A particle in a polyomino of 20 squares

A · · · · ·
B · · · · ·
C D E F · ·
G H I J K ·
L M N O P Q
R S T · · ·

A to T are unit squares. Bound the lowest eigenvalue λ of the continuum −∇² in the lettered region, with ψ = 0 on its walls. How is the kinetic energy shared between the directions?

Bounds, including the ranges in percent, are rounded outwards (lower ones down, upper ones up). Gaps and those ranges come from the printed bounds.

Enlarging the region lowers λ, so the enclosing 6×6 box gives λ ≥ π²(1/36 + 1/36) ≥ 0.5483. Rounding it into a disc of the same area 20 also lowers it (Faber–Krahn), so λ ≥ 2.4048²π/20 ≥ 0.9084. Along a wall-to-wall chord of length ℓ, the kinetic energy is at least π²/ℓ² per unit probability. Summed over the axis-parallel chords through a point, 1/ℓ² is 1/36 + 1/36 = 1/18 in L; 1/36 + 1/25 = 61/900 in G; 1/36 + 1/16 = 13/144 in C, M and N; 1/25 + 1/16 = 41/400 in H and I; 1/16 + 1/16 = 1/8 in D and E; 1/36 + 1/9 = 5/36 in O and R; and no less in A, B, F, J, K, P, Q, S and T. So λ ≥ π²/18 ≥ 0.5483.

The inscribed 4×3 rectangle CDEFGHIJLMNO gives λ ≤ 25π²/144 ≤ 1.714. A better trial state mixes the normalized ground states of three rectangles, each extended by zero: u₁ on CDEFGHIJLMNO (4×3, level 1.714), u₂ on CDEGHILMNRST (3×4, level 1.714) and u₃ on GHIJKLMNOP (5×2, level 2.863). Where they overlap, (∫uᵢuⱼ, ∫∇uᵢ·∇uⱼ) is (0.794, 0.980) for u₁u₂; (0.753, 1.13) for u₁u₃; (0.622, 0.630) for u₂u₃. These are rounded to the safe side, and ψ = 9u₁ + 10u₂ + 2u₃ has ∫ψ² ≥ 379.908 and ∫|∇ψ|² ≤ 563.966, so λ ≤ 1.485.

Hersch's method gives each shared edge its own number p, and adds p∫ψ² over that edge to the energy on one side and −p∫ψ² on the other, which changes nothing in total. Each square then separates into intervals with these Robin coefficients at their ends (∞ at walls), and λ is at least the lowest square's level. The table gives each interval's two coefficients and its ground state, with rounded constants and coordinates measured within the square, and adds up the exact levels, each rounded down.

square | x ends: ground state | y ends: ground state | level ≥
A | (∞, ∞): sin(πx) | (−2.95, ∞): sinh(2.93(1−y)) | 9.869 − 8.605 = 1.264
B | (∞, ∞): sin(πx) | (−2.93, 2.95): sinh(2.93(1−y) + 2.8) | 9.869 − 8.585 = 1.284
C | (∞, −0.59): sin(1.06x) | (−0.7, 2.93): sin(0.320(1−y) + 0.11) | 1.133 + 0.102 = 1.235
D | (0.59, −0.06): cos(0.647x − 0.74) | (−0.71, ∞): sin(0.906(1−y)) | 0.418 + 0.821 = 1.239
E | (0.06, 0.5): cos(0.703x − 0.085) | (−0.74, ∞): sin(0.861(1−y)) | 0.494 + 0.740 = 1.234
F | (−0.5, ∞): sin(1.17(1−x)) | (−1.04, ∞): sinh(0.348(1−y)) | 1.358 − 0.121 = 1.237
G | (∞, −0.78): sin(0.795x) | (0.04, 0.7): cos(0.782y − 0.051) | 0.631 + 0.610 = 1.241
H | (0.78, −0.02): cos(0.767x − 0.79) | (0.07, 0.71): cos(0.808y − 0.086) | 0.588 + 0.652 = 1.240
I | (0.02, 0.5): cos(0.671x − 0.030) | (0.17, 0.74): cos(0.886y − 0.19) | 0.449 + 0.784 = 1.233
J | (−0.5, 1.53): sin(0.443(1−x) + 0.28) | (0.24, 1.04): cos(1.02y − 0.23) | 0.196 + 1.047 = 1.243
K | (−1.53, ∞): sinh(1.33(1−x)) | (0.3, ∞): sin(1.74(1−y)) | −1.769 + 3.032 = 1.263
L | (∞, −0.77): sin(0.812x) | (0.81, −0.04): cos(0.763y − 0.82) | 0.659 + 0.582 = 1.241
M | (0.77, 0.07): cos(0.831x − 0.75) | (0.82, −0.07): cos(0.742y − 0.84) | 0.690 + 0.549 = 1.239
N | (−0.07, 0.87): cos(0.761x + 0.092) | (1.31, −0.17): sin(0.810y + 0.55) | 0.578 + 0.656 = 1.234
O | (−0.87, 0.99): sinh(0.845(1−x) + 1.3) | (∞, −0.24): sin(1.40y) | −0.715 + 1.963 = 1.248
P | (−0.99, 2.95): sinh(0.768(1−x) + 0.27) | (∞, −0.3): sin(1.35y) | −0.590 + 1.829 = 1.239
Q | (−2.95, ∞): sinh(2.93(1−x)) | (∞, ∞): sin(πy) | −8.605 + 9.869 = 1.264
R | (∞, −0.76): sin(0.828x) | (∞, −0.81): sin(0.741y) | 0.686 + 0.548 = 1.234
S | (0.76, 0.11): cos(0.855x − 0.73) | (∞, −0.82): sin(0.722y) | 0.730 + 0.520 = 1.250
T | (−0.11, ∞): sin(1.50(1−x)) | (∞, −1.31): sinh(0.995y) | 2.242 − 0.990 = 1.252

Hence λ ≥ 1.233, set by I. Subdividing tightens this. Each row below uses the optimal p on its grid for the lower bound, and Rayleigh–Ritz with piecewise biquadratic functions for the upper one. Graded parts grow as 1:3:5:… from both ends.

parts per side | numbers p | functions | lower | upper | gap/upper | time
1 | 28 | 57 | 1.239 | 1.292 | 4.1% | 9 ms
2 equal | 136 | 273 | 1.259 | 1.286 | 2.1% | 20 ms
4 equal | 592 | 1185 | 1.271 | 1.284 | 1.0% | 60 ms
8 equal | 2464 | 4929 | 1.2775 | 1.2829 | 0.42% | 0.3 s
8 graded | 2464 | 4929 | 1.2795 | 1.2824 | 0.23% | 0.3 s
16 graded | 10048 | 20097 | 1.28149 | 1.28230 | 0.063% | 1.5 s

The certificate's 1.233 closes 87% of the gap between Faber–Krahn's 0.9084 and the upper bound 1.28230.

Let T be the ground state's kinetic energy along the x axis. Multiplying that term by t is the same as dividing lengths along the axis by √t, and the new level is at most 1.28230 + (t − 1)T.

t | lower | upper | hence
0.25 | 0.80922 | 0.80981 | T ≤ 0.631
0.64 | 1.0714 | 1.0725 | T ≤ 0.586
0.81 | 1.1728 | 1.1741 | T ≤ 0.577
1.21 | 1.3955 | 1.3971 | T ≥ 0.539
1.44 | 1.5164 | 1.5183 | T ≥ 0.532
4 | 2.7078 | 2.7117 | T ≥ 0.475

With 1.28149 ≤ λ ≤ 1.28230, T is 42% to 46% of λ along x (the best trial state has 43.5%).